Valence bonds for a Heisenberg magnet on a pentagon

Site i has spin sᵢ and spin vector Sᵢ (ħ = 1). Enclose the lowest level E₀ of total spin 1/2, for
  (a) H = S₁·S₂ + S₁·S₅ + S₂·S₃ + S₃·S₄ + S₄·S₅, with all spins 1/2
  (b) H = 2S₁·S₂ + 3S₁·S₅ + 2S₂·S₃ + 2S₃·S₄ + 3S₄·S₅, with all spins 1/2
  (c) H = 3S₁·S₂ + 2S₁·S₅ + S₂·S₃ + 3S₃·S₄ + S₄·S₅, with all spins 1/2
  (d) H = 2S₁·S₂ + S₁·S₅ + 3S₂·S₃ + 2S₃·S₄ + S₄·S₅, with all spins 1/2

Bounds, including those on percentages, are rounded outwards (lower ones down, upper ones up). Percentages come from the rounded numbers as printed.

(a) Let (i j) be the singlet ↑ᵢ↓ⱼ − ↓ᵢ↑ⱼ, and let the unpaired spin point up. A basis is a = (1 2)(3 4), b = (2 3)(4 5), c = (1 2)(4 5), d = (1 4)(2 3), e = (2 5)(3 4). The operator Tᵢⱼ = ½ − 2Sᵢ·Sⱼ is 1 minus the swap, and crossed bonds reduce by (1 3)(2 4) = (1 2)(3 4) + (1 4)(2 3) and (1 3)↑₂ = (1 2)↑₃ + (2 3)↑₁. It turns a, b, c, d, e into
  T₁₂: 2a, −c, 2c, −a, −a
  T₁₅: a + e, b + d, −a − b − d − e, b + d, a + e
  T₂₃: −d, 2b, −b, 2d, −b
  T₃₄: 2a, −e, −a, −a, 2e
  T₄₅: −c, 2b, 2c, −b, −b
Here H = 5/4 + K/2 with K = −T₁₂ − T₁₅ − T₂₃ − T₃₄ − T₄₅, and
  Ka = −5a + c + d − e
  Kb = −5b + c − d + e
  Kc = 2a + 2b − 4c + d + e
  Kd = 2a − 3d
  Ke = 2b − 3e

The characteristic polynomial is x⁵ + 20x⁴ + 150x³ + 520x² + 825x + 484 = (x + 4)(x² + 8x + 11)². The lowest root is −4 − √5 ≈ −6.2361. Hence E₀ = −3/4 − √5/2 ≈ −1.8680. The best single pairing, (1 5)(3 4), has −3/2, so resonance supplies about 20% of E₀.

(b) Here H = 3 + K/2 with K = −2T₁₂ − 3T₁₅ − 2T₂₃ − 2T₃₄ − 3T₄₅, and
  Ka = −11a + 3c + 2d − 3e
  Kb = −13b + 2c − 3d + 2e
  Kc = 5a + 5b − 10c + 3d + 3e
  Kd = 4a − 7d
  Ke = −a + 5b − 7e

The characteristic polynomial is x⁵ + 48x⁴ + 862x³ + 7136x² + 26961x + 37488 = (x² + 20x + 71)(x³ + 28x² + 231x + 528). At x = −15 − u, x³ + 28x² + 231x + 528 is −(u³ + 17u² + 66u + 12), which has no zero for u ≥ 0. The lowest root is −10 − √29 ≈ −15.3852. Hence E₀ = −2 − √29/2 ≈ −4.6926. The best single pairing, (1 2)(4 5), has −15/4, so resonance supplies about 20% of E₀.

(c) Here H = 5/2 + K/2 with K = −3T₁₂ − 2T₁₅ − T₂₃ − 3T₃₄ − T₄₅, and
  Ka = −14a + c + d − 2e
  Kb = −6b + 3c − 2d + 3e
  Kc = 5a + 3b − 8c + 2d + 2e
  Kd = 6a − b − 4d
  Ke = a + 2b − 8e

The characteristic polynomial is x⁵ + 40x⁴ + 586x³ + 3840x² + 10917x + 10920. At x = −14.76 − u, it is −(u⁵ + 33.8u⁴ + 402.976u³ + 1978.03…u² + 3371.02…u + 31.33…), and at x = −14.75 it has the other sign, about 2.18. So the lowest root lies between −14.76 and −14.75. Hence −4.88 ≤ E₀ ≤ −4.875. The best single pairing, (1 2)(3 4), has −9/2, so resonance supplies between 7.6% and 7.8% of E₀.

(d) Here H = 9/4 + K/2 with K = −2T₁₂ − T₁₅ − 3T₂₃ − 2T₃₄ − T₄₅, and
  Ka = −9a + c + 3d − e
  Kb = −9b + 2c − d + 2e
  Kc = 3a + 4b − 6c + d + e
  Kd = 4a − 7d
  Ke = a + 4b − 5e

The characteristic polynomial is x⁵ + 36x⁴ + 482x³ + 2956x² + 8237x + 8352 = (x² + 14x + 29)(x³ + 22x² + 145x + 288). At x = −11.74 − u, x³ + 22x² + 145x + 288 is −(u³ + 13.22u² + 41.9228u + 0.188…), and at x = −11.73 it is about 0.23. The factor x² + 14x + 29 first vanishes at −7 − 2√5 ≈ −11.47. So the lowest root lies between −11.74 and −11.73. Hence −3.62 ≤ E₀ ≤ −3.615. The best single pairing, (1 5)(2 3), has −3, so resonance supplies between 17% and 18% of E₀.